Moment hierarchy for the spin-1 Heisenberg model on a bond-depleted body-centred cubic lattice, J = (1, 1, 1, 1)

Spins 1 sit on an infinite body-centred cubic lattice with 1/5 of its bonds removed. Its 3D cell has five sites (A, B1 to B4), and B1(0,0,1) is B1 shifted by (0,0,1) cells. Each cell's 16 bonds form four symmetry classes:
class 1, J₁ = 1: A–B1(0,0,1), A–B2, A–B3, A–B4 (making four-arm stars)
class 2, J₂ = 1: B1–B3, B1–B4(1,−1,−1), B2–B3(0,1,0), B2–B4(−1,0,−1) (making chains)
class 3, J₃ = 1: A–B1(1,0,1), A–B2(1,0,0), A–B3(1,0,0), A–B4(1,0,0) (making four-arm stars)
class 4, J₄ = 1: B1–B2, B1–B2(1,0,0), B3–B4(0,−1,0), B3–B4(1,−1,0) (making chains)
H = Σ J Sᵢ·Sⱼ counts each bond once, with ħ = 1. Bound the ground-state energy per site, e.

Bounds and proved ranges are rounded outwards (lower ends down, upper ends up), and a tiny safety margin can shift even round values. Gaps and percentages come from the printed numbers.

Let c₁, c₂, c₃, c₄ be the means of ⟨S·S⟩ over each class. Then e = 0.8 c₁ + 0.8 c₂ + 0.8 c₃ + 0.8 c₄. Squares give a first bound. Their four-spin terms cancel by S×S = iS, and an unbonded pair is given its extreme S·S.
Let S be A's spin, and L₁ the sum over B1(0,0,1), B2, B3, B4 and L₃ the sum over B1(1,0,1), B2(1,0,0), B3(1,0,0), B4(1,0,0). For U = −9S − L₁ − L₃ + iS×(L₁ + L₃) and V = 9 + S·(L₁ + L₃),
  0 ≤ U†·U + V² = 243 + 51S·L₁ + 51S·L₃ + 3L₁² + 6L₁·L₃ + 3L₃².
On average S·L₁ = 4c₁, S·L₃ = 4c₃, L₁² ≤ 20, L₁·L₃ ≤ 16 and L₃² ≤ 20, so 204c₁ + 204c₃ ≥ −459.
Let S be B1's spin, and L₁ the spin of A(0,0,−1), L₂ the sum over B3, B4(1,−1,−1), L₃ the spin of A(−1,0,−1) and L₄ the sum over B2, B2(1,0,0). For U = −6.6 S − 0.8 L₁ − L₂ − 0.8 L₃ − L₄ + iS×(0.8 L₁ + L₂ + 0.8 L₃ + L₄) and V = 6.6 + S·(0.8 L₁ + L₂ + 0.8 L₃ + L₄),
  0 ≤ U†·U + V² = 130.68 + 29.76 S·L₁ + 36.6 S·L₂ + 29.76 S·L₃ + 36.6 S·L₄ + 1.92 L₁² + 4.8 L₁·L₂ + 3.84 L₁·L₃ + 4.8 L₁·L₄ + 3L₂² + 4.8 L₂·L₃ + 6L₂·L₄ + 1.92 L₃² + 4.8 L₃·L₄ + 3L₄².
On average S·L₁ = c₁, S·L₂ = 2c₂, S·L₃ = c₃, S·L₄ = 2c₄, L₁² = 2, L₁·L₂ ≤ 2, L₁·L₃ ≤ 1, L₁·L₄ ≤ 2, L₂² ≤ 6, L₂·L₃ ≤ 2, L₂·L₄ ≤ 4, L₃² = 2, L₃·L₄ ≤ 2 and L₄² ≤ 6, so 29.76 c₁ + 73.2 c₂ + 29.76 c₃ + 73.2 c₄ ≥ −240.6.
Multiplying by 0.002327 and 0.01093 and adding gives e ≥ −3.69786 + R, with the remainder R = 0.00002 c₁ − 0.00008 c₂ + 0.00002 c₃ − 0.00008 c₄ (rounded away from zero). Since c₁ ≥ −2, c₂ ≤ 1, c₃ ≥ −2 and c₄ ≤ 1, R ≥ −0.00024. So e ≥ −3.6981.

Any state bounds e from above. These repeat a unit along the given cell vectors, perhaps with commuting or disjoint gates on top, so that interval arithmetic can evaluate them on the infinite lattice.
optimized unit | repeated by | e ≤
ten unentangled spins | (1,0,0) (1,−1,1) (0,1,1) | −3.2 + 10⁻⁶
ten spins with 32 commuting gates exp(−iθSᶻSᶻ), one a bond, in local axes | (1,0,0) (1,−1,1) (0,1,1) | −3.4571
two 10-site clusters | (2,0,0) (1,−1,−1) (0,1,−1) | −3.3318
two 10-site clusters joined by six 3-site and one 2-site gate | (2,0,0) (1,−1,−1) (0,1,−1) | −3.3930

The matrix ⟨P†Q⟩ over any list of operators is positive semidefinite in every state. A ground state averaged over symmetries keeps its energy, so entries can be equated under translations and 4 point operations, and many vanish or coincide by spin symmetries and time reversal. Optimizing over the remaining entries, or moments, is a semidefinite program, whose dual certificate is verified in interval arithmetic. Lists are centred on A and B1, with 1 included, and reach is the sum of an operator's sites' distances from the centre, in bonds. For example, with A, B2, B2(1,0,0) as sites 0 to 2, the matrix's real part, summed over components, includes
P \ Q | S₀ | S₁ | S₂ | iS₀×S₁ | iS₀×S₂
S₀ | 2 | c₁ | c₃ | −c₁ | −c₃
S₁ | c₁ | 2 | ⟨S₁·S₂⟩ | c₁ | 0
S₂ | c₃ | ⟨S₁·S₂⟩ | 2 | 0 | c₃
iS₀×S₁ | −c₁ | c₁ | 0 | 4 − c₁ − ⟨(S₀·S₁)²⟩ | 2⟨S₁·S₂⟩ − Re⟨(S₀·S₁)(S₀·S₂)⟩
iS₀×S₂ | −c₃ | 0 | c₃ | 2⟨S₁·S₂⟩ − Re⟨(S₀·S₁)(S₀·S₂)⟩ | 4 − c₃ − ⟨(S₀·S₂)²⟩

rung | operators added (how many at each centre) | moments | e ≥ | relative gap to −3.4571 | uncertified c₁, c₂, c₃, c₄ | seconds
1 | Sᵢ to reach 1 (9+7) | 19 | −6.4001 | 85% | −2.000, −2.000, −2.000, −2.000 | <0.1
2 | Sᵢ·Sⱼ on bonds to reach 1 (8+6) | 46 | −6.4001 | 85% | −2.000, −2.000, −2.000, −2.000 | <0.1
3 | Sᵢ×Sⱼ on bonds to reach 1 (8+6) | 46 | −4.1130 | 19% | −1.260, −1.310, −1.260, −1.310 | <0.1
4 | rank-2 SᵢSⱼ on bonds to reach 1 (8+6) | 46 | −4.1130 | 19% | −1.260, −1.310, −1.260, −1.310 | <0.1
5 | three-spin products to reach 2 (112+60) | 928 | −3.6971 | 6.9% | −1.125, −1.185, −1.125, −1.186 | 0.8
6 | Sᵢ to reach 2 (31+29); Sᵢ·Sⱼ on bonds to reach 3 (48+40); products of spins two steps apart to reach 2 (150+111) | 3817 | −3.5801 | 3.6% | −1.095, −1.140, −1.096, −1.144 | 16
Rank 2 is the symmetric traceless part of the tensor product, and pairs two steps apart get all three products. Three-spin products live on connected triples, as Sᵢ(Sⱼ·Sₖ) and Sᵢ·(Sⱼ×Sₖ). The levels of a four-arm star require 4c₁ ≥ −5, but rungs 1, 2, 3 and 4 have −8.000, −8.000, −5.040 and −5.040. Rung 5 has −4.500.

Starting from rung 5's −3.6971, each group of operators is either dropped or extended by one shell, and the extensions' gains were used to choose rung 6:
operators | e ≥ if dropped | next reach (how many) | moments | e ≥ if extended
Sᵢ | −4.1260 | 2 (31+29) | 2133 | −3.6786
Sᵢ·Sⱼ on bonds | −3.7762 | 3 (48+40) | 1536 | −3.6909
Sᵢ×Sⱼ on bonds | −5.6276 | 3 (48+40) | 1833 | −3.6718
rank-2 SᵢSⱼ on bonds | −3.6971 | 3 (48+40) | 2130 | −3.6971
products of spins two steps apart | absent | 2 (150+111) | 2464 | −3.6293
three-spin products | −4.1130 | not run | – | –
Dropping Sᵢ×Sⱼ on bonds costs most, 1.9305 or 804% of that rung's gap. Of the extensions that were run, that of products of spins two steps apart gains most, 0.0678 or 28% of that rung's gap.

Rung 6 raises the −3.6981 worked out above to −3.5801, with a separate certificate that isn't printed. So −3.5801 ≤ e ≤ −3.4571, which is 0.2571 to 0.3801 below the unentangled state's −3.2. Quantum Monte Carlo on 1440 sites at temperature 1/20 gives an uncertified −3.4946 ± 0.0006, 70% of the way from the lower bound to the upper. Minimizing and maximizing a mean under rung 5 and e ≤ −3.4571 bounds it too.
symmetry-averaged mean | rung 6, uncertified | best trial state | proved range
c₁ | −1.095 | −1.066 | −1.251 to −0.722
c₂ | −1.140 | −1.095 | −1.386 to −0.748
c₃ | −1.096 | −1.066 | not run
c₄ | −1.144 | −1.095 | −1.387 to −0.748
S·S on A–B1 (2 steps) | 0.958 | not run | ≥ 0.467
S·S on A–A(1,0,0) (2 steps) | 0.958 | not run | ≥ 0.075
S·S on A–A(0,1,0) (3 steps) | −0.956 | not run | not run
S·S on A–B1(0,1,0) (3 steps) | −1.010 | not run | not run
S·S on A–B4(1,0,−1) (4 steps) | 0.954 | not run | not run

At other values of J₄, rung 5 and a state with commuting gates, its repeating unit and angles chosen afresh for each row, give these bounds, beside the rung's uncertified means:
J₄ | e ≥ | e ≤ | relative gap | c₁ | c₂ | c₃ | c₄ | S·S on A–B1
0.25 | −3.0402 | −2.8333 | 7.3% | −1.12 | −1.32 | −1.12 | −0.97 | 0.99
0.5 | −3.2439 | −3.0326 | 7.0% | −1.12 | −1.27 | −1.12 | −1.07 | 1.00
0.75 | −3.4646 | −3.2412 | 6.9% | −1.13 | −1.23 | −1.12 | −1.14 | 1.00
1.25 | −3.9376 | −3.6788 | 7.0% | −1.12 | −1.15 | −1.13 | −1.22 | 1.00
1.5 | −4.1842 | −3.9052 | 7.1% | −1.12 | −1.11 | −1.13 | −1.25 | 1.00
2 | −4.6900 | −4.3688 | 7.4% | −1.12 | −1.06 | −1.12 | −1.28 | 0.99